The fourth electron miniband of an InAs/InP superlattice with seven layers in 32.9 nm

At zero in-plane momentum, an electron's envelope u(z) has H = −(d/dz) p (d/dz) + V, with p = (38.1/m) meV nm² for a relative mass m. These model layers repeat without end:

layer | material | d (nm) | V (meV) | m
1 | InP | 3 | 600 | 0.08
2 | InAs | 7 | 0 | 0.023
3 | InAs0.5P0.5 | 3.5 | 300 | 0.05
4 | InP | 1.2 | 600 | 0.08
5 | InAs | 7 | 0 | 0.023
6 | InP | 1.2 | 600 | 0.08
7 | InAs | 10 | 0 | 0.023

Enclose miniband 4 for all Bloch vectors, in meV.

All bounds are rounded outwards (lower ones down, upper ones up). Widths, gaps and percentages come from the printed bounds.

A free (Neumann) cut lets u jump, so it can only lower the levels. A hard (Dirichlet) one forces u = 0, and can only raise them. Neither leaves any dependence on the Bloch vector. Cutting all seven interfaces leaves boxes with levels V + p(jπ/d)², from j = 0 if free and j = 1 if hard. Here p ≈ 476.25, 1656.5, 762.0, 476.25, 1656.5, 476.25, 1656.5 and pπ²/d² ≈ 522.3, 333.7, 613.9, 3264, 333.7, 3264, 163.5. Rounded outwards, the free levels start 0, 0, 0, 163, 300 and the hard ones 164, 334, 334, 654, 914.

Cutting through the middles of layers 1, 4 and 6 leaves three wells.

between layers | lowest free levels ≥ | lowest hard levels ≤
1 and 4 | 91.7, 367.7 | 98.5, 420.7
4 and 6 | 66.9, 396.7 | 150.7, 661.7
6 and 1 | 52.7, 254.4, 637.4 | 78.3, 338.2, 817.8

Sorted, these put miniband 4 in [254.4, 338.2] and miniband 5 above 367.7, which proves a gap between them.

Each level is certified by a count. A layer's solution with end values u and w gives ⟨H − E⟩ = a(u² + w²) − 2buw, where q = √(|E − V|/p), a = pq cot qd and b = pq/sin qd (hyperbolic if E < V). Adding these forms gives an exact Schur complement, a cyclic matrix in which neighbouring interfaces couple by −b (the last by +b if u is antiperiodic). So the levels below E number Σ ⌊qd/π⌋, over layers with E > V, plus that matrix's negative pivots (Wittrick–Williams).

By Floquet theory the bottom of miniband 4 is the fourth antiperiodic level. At E = 288.5, with p and q unrounded in the later columns:

layer | E − V | q | qd | a | b
1 | −311.5 | 0.8087 | 2.426 | 391.228 | 68.609
2 | 288.5 | 0.4173 | 2.921 | −3086.837 | 3163.301
3 | −11.5 | 0.1228 | 0.430 | 230.968 | 211.148
4 | −311.5 | 0.8087 | 0.970 | 514.293 | 340.801
5 | 288.5 | 0.4173 | 2.921 | −3086.837 | 3163.301
6 | −311.5 | 0.8087 | 0.970 | 514.293 | 340.801
7 | 288.5 | 0.4173 | 4.173 | 413.582 | −805.579

From the interface before layer 1, the diagonal is 804.810, −2695.609, −2855.869, 745.261, −2572.544, −2572.544, 927.875 and the corner entry −805.579. These rounded entries have pivots 805, −2701, 848, 693, −2740, 1079, 0.18, of the same signs as the exact ones, so the count is 1 + 2 = 3 and the bottom is above 288.5.

The top of miniband 4 is the fourth periodic level. At E = 290:

layer | E − V | q | qd | a | b
1 | −310 | 0.8068 | 2.420 | 390.356 | 68.851
2 | 290 | 0.4184 | 2.929 | −3208.780 | 3282.782
3 | −10 | 0.1146 | 0.401 | 229.258 | 211.989
4 | −310 | 0.8068 | 0.968 | 513.759 | 341.044
5 | 290 | 0.4184 | 2.929 | −3208.780 | 3282.782
6 | −310 | 0.8068 | 0.968 | 513.759 | 341.044
7 | 290 | 0.4184 | 4.184 | 404.524 | −802.515

From the interface before layer 1, the diagonal is 794.880, −2818.424, −2979.522, 743.017, −2695.021, −2695.021, 918.283 and the corner entry 802.515. These rounded entries have pivots 795, −2824, 836, 689, −2864, 1068, −0.21, of the same signs as the exact ones, so the count is 1 + 3 = 4 and the top is below 290.

Bisecting on the same count gives the levels for each choice of cut:

cut at | bottom ≥ | top ≤ | excess over the last row's width | time
every interface | 163 | 654 | 3.3×10⁴% | –
every barrier | 254.4 | 338.2 | 5601% | 0.5 s
middle of layer 1 only | 282.6 | 296.9 | 873% | 0.1 s on average
middle of layer 2 only | 107 | 353 | 1.7×10⁴% | –
middle of layer 3 only | 288.35 | 290.07 | 17% | –
middle of layer 4 only | 286.46 | 293.96 | 410% | –
middle of layer 5 only | 110 | 380 | 1.8×10⁴% | –
middle of layer 6 only | 260.9 | 327.7 | 4444% | –
middle of layer 7 only | 113 | 292 | 1.2×10⁴% | –
no cut | 288.51 | 289.98 | – | 76 ms

The free cut in layer 6 loses about 28 at the bottom. Adding γu² just after it and subtracting γu² just before it changes nothing in the uncut crystal, but makes the bound 278.58 at γ = 220, 288.47 at γ = 430 and 173.32 at γ = 870 meV nm. These γ are chosen from the uncut crystal's edge state, as about half, once and twice its p(du/dz)/u ≈ 434 there.

With no cut, the bottom is also at most 288.52 and the top at least 289.97, so the width lies in [1.45, 1.47]. Miniband 3 ends in [107.72, 107.73], so the gap below lies in [180.78, 180.80]. Miniband 5 starts in [389.12, 389.13], so the gap above lies in [99.14, 99.16].